⁴⁴Ti in the f7/2–p3/2–p1/2–f5/2 shell model with pairing and quadrupole forces, spin 0

⁴⁴Ti is modelled as two protons and two neutrons outside an inert ⁴⁰Ca core, in the finite basis of the orbits 0f7/2, 1p3/2, 1p1/2 and 0f5/2 at ε = 0, 2.1, 4 and 6.5 MeV. They interact only through isovector pairing of time-reversed states, with G = 0.4 MeV (so that a J = 0 pair in one orbit gains (j + ½)G), and the force −0.12 MeV·(r₁r₂/b²)² P₂(cos θ₁₂) between distinct nucleons, for oscillator orbitals of length b. Bound E, the lowest of the 158 levels with spin I = 0.

Bounds are rounded outwards (lower ones down, upper ones up). Gaps come from the printed numbers, and each set of other percentages is rounded to sum to 100%, counting any unlisted rest.

Some diagonal elements of the interaction V, in MeV:
f7/2–f7/2, J = 0…7: −2.18, −0.47, −0.27, −0.03, 0.19, 0.30, 0.19, −0.27
f7/2–p3/2, J = 2…5: −0.33, 0.05, 0.49, −0.59 (T = 0) and −0.36, 0.18, 0.12, 0.27 (T = 1)
p3/2–p3/2, J = 0…3: −1.29, −0.10, 0.29, −0.10
Between J = 0 pairs in f7/2, p3/2, p1/2, f5/2, V ≈ [−2.18, −1.74, −0.80, −1.47; −1.74, −1.29, −1.25, −1.10; −0.80, −1.25, −0.40, −1.27; −1.47, −1.10, −1.27, −1.76].

Average over all determinants of protons (f7/2)², neutrons (f7/2)². Pair counts times means of the unrounded V, isospin 0 then 1, are 2.25·(−0.064) + 3.75·0.026 for f7/2–f7/2. With Σε = 0, this centroid, taken without regard to spin, is −0.05.

H is the sum over 6 pairs of V + (ε₁ + ε₂)/3, whose lowest eigenvalues, with their (J, T), are at least −4.072 (0, 1), −0.668 (1, 0), −0.500 (2, 1) and −0.415 (3, 0). So E ≥ 6·(−4.072) ≥ −24.44. By Yang's bound one pair state holds at most 4·38/(2·40) = 19/10 pairs, so filling the multiplets gives E ≥ (57/10)·(−4.072) + (3/10)·(−0.668) ≥ −23.42.

Minimizing ⟨H⟩ over two-body density matrices that obey necessary conditions gives a lower bound. Coupled to good angular momentum, the matrix has 195 entries, with ⟨I²⟩ = 0. D, Q and G require ⟨O†O⟩ ≥ 0 for O = aa, a†a† and a†a, and T1 and T2 require ⟨O†O + OO†⟩ ≥ 0 for a†a†a† and a†a†a, in blocks labelled by the rank and isospin of O. Where a row's optimum clearly violates a block not yet imposed, one is named.
conditions | blocks, largest size | E ≥ | gap | violated eigenvalue | time
D | 14, 8 | −17.87 | 140% | G(1, 0): −0.23 | 0.1 s
DQ | 28, 8 | −17.87 | 140% | G(1, 0): −0.23 | 0.2 s
DG | 30, 13 | −9.08 | 22% | T2(7/2, 1/2): −0.030 | 0.5 s
DQG | 44, 13 | −9.08 | 22% | T2(7/2, 1/2): −0.030 | 0.6 s
+T1 | 63, 61 | −9.08 | 22% | T2(7/2, 1/2): −0.030 | 4 s
+T2 | 84, 183 | −7.83 | 4.9% | – | 76 s
From above, diagonalization (4,000 states, 0.2 s) gives −7.47. So −7.83 ≤ E ≤ −7.47 MeV, with the lower bound from the +T2 row, whose own certificate isn't printed. Gaps to that upper bound are shares of 7.42 MeV, the trial state's gain below the centroid.

In the trial state, the DQG certificate's squares make up its gap of 1.61 MeV (D 61%, G 39%). Of its 16 G blocks, these matter most. Listed, from unrounded values, are the lowest eigenvalue at the DQ optimum, the MeV lost if the block is dropped, its squares' value in the trial state, and the main transitions in its leading square (where that is well determined).
block | eigenvalue | loss | value | transitions
(7, 0) | −0.11 | 0.18 | 0.06 | 100% f7/2→f7/2
(3, 0) | −0.23 | 0.093 | 0.15 | 25% f5/2→f7/2, 16% p1/2→f7/2, 14% p3/2→p3/2
(1, 0) | −0.23 | 0.088 | 0.03 | –
(5, 0) | −0.17 | 0.068 | 0.16 | 83% f5/2→f7/2, 12% f5/2→f5/2
(0, 1) | 0.04 | 0.067 | <0.001 | 40% f7/2→f7/2, 30% f5/2→f5/2, 20% p3/2→p3/2
(2, 0) | −0.18 | 0.051 | 0.10 | 49% f5/2→f7/2, 22% p3/2→f7/2, 16% f7/2→p3/2
(4, 0) | −0.17 | 0.0084 | 0.11 | 57% f5/2→f7/2, 32% p1/2→f7/2, 6% f7/2→p1/2

The orbits' occupations (uncertified), and the number of pairs in the fullest J = 0 isotriplet:
optimum | f7/2 | p3/2 | p1/2 | f5/2 | pairs
DQ | 2.51 | 0.92 | 0.28 | 0.29 | 4.37
DQG | 2.91 | 0.86 | 0.13 | 0.10 | 2.16
+T1 | 2.91 | 0.86 | 0.13 | 0.10 | 2.16
+T2 | 3.25 | 0.60 | 0.08 | 0.08 | 1.99
diagonalization | 3.33 | 0.54 | 0.07 | 0.07 | 2.04

The lowest level of each of these spins, with the same H, has these two lower bounds and upper bound:
I | DQG | +T2 | E ≤
0 | −9.08 | −7.83 | −7.47
2 | −9.04 | −7.79 | −5.17
4 | −8.76 | −7.27 | −4.37
6 | −7.98 | −6.32 | −3.94
8 | −6.37 | −4.93 | −1.14
10 | −3.98 | −2.92 | −0.57
These figures can't order I = 2 against I = 0. Above the I = 0 level, I = 4 lies at 0.20 to 3.46, I = 6 lies at 1.15 to 3.89 and I = 8 lies at 2.54 to 6.69 MeV, and I = 10 lies above it too.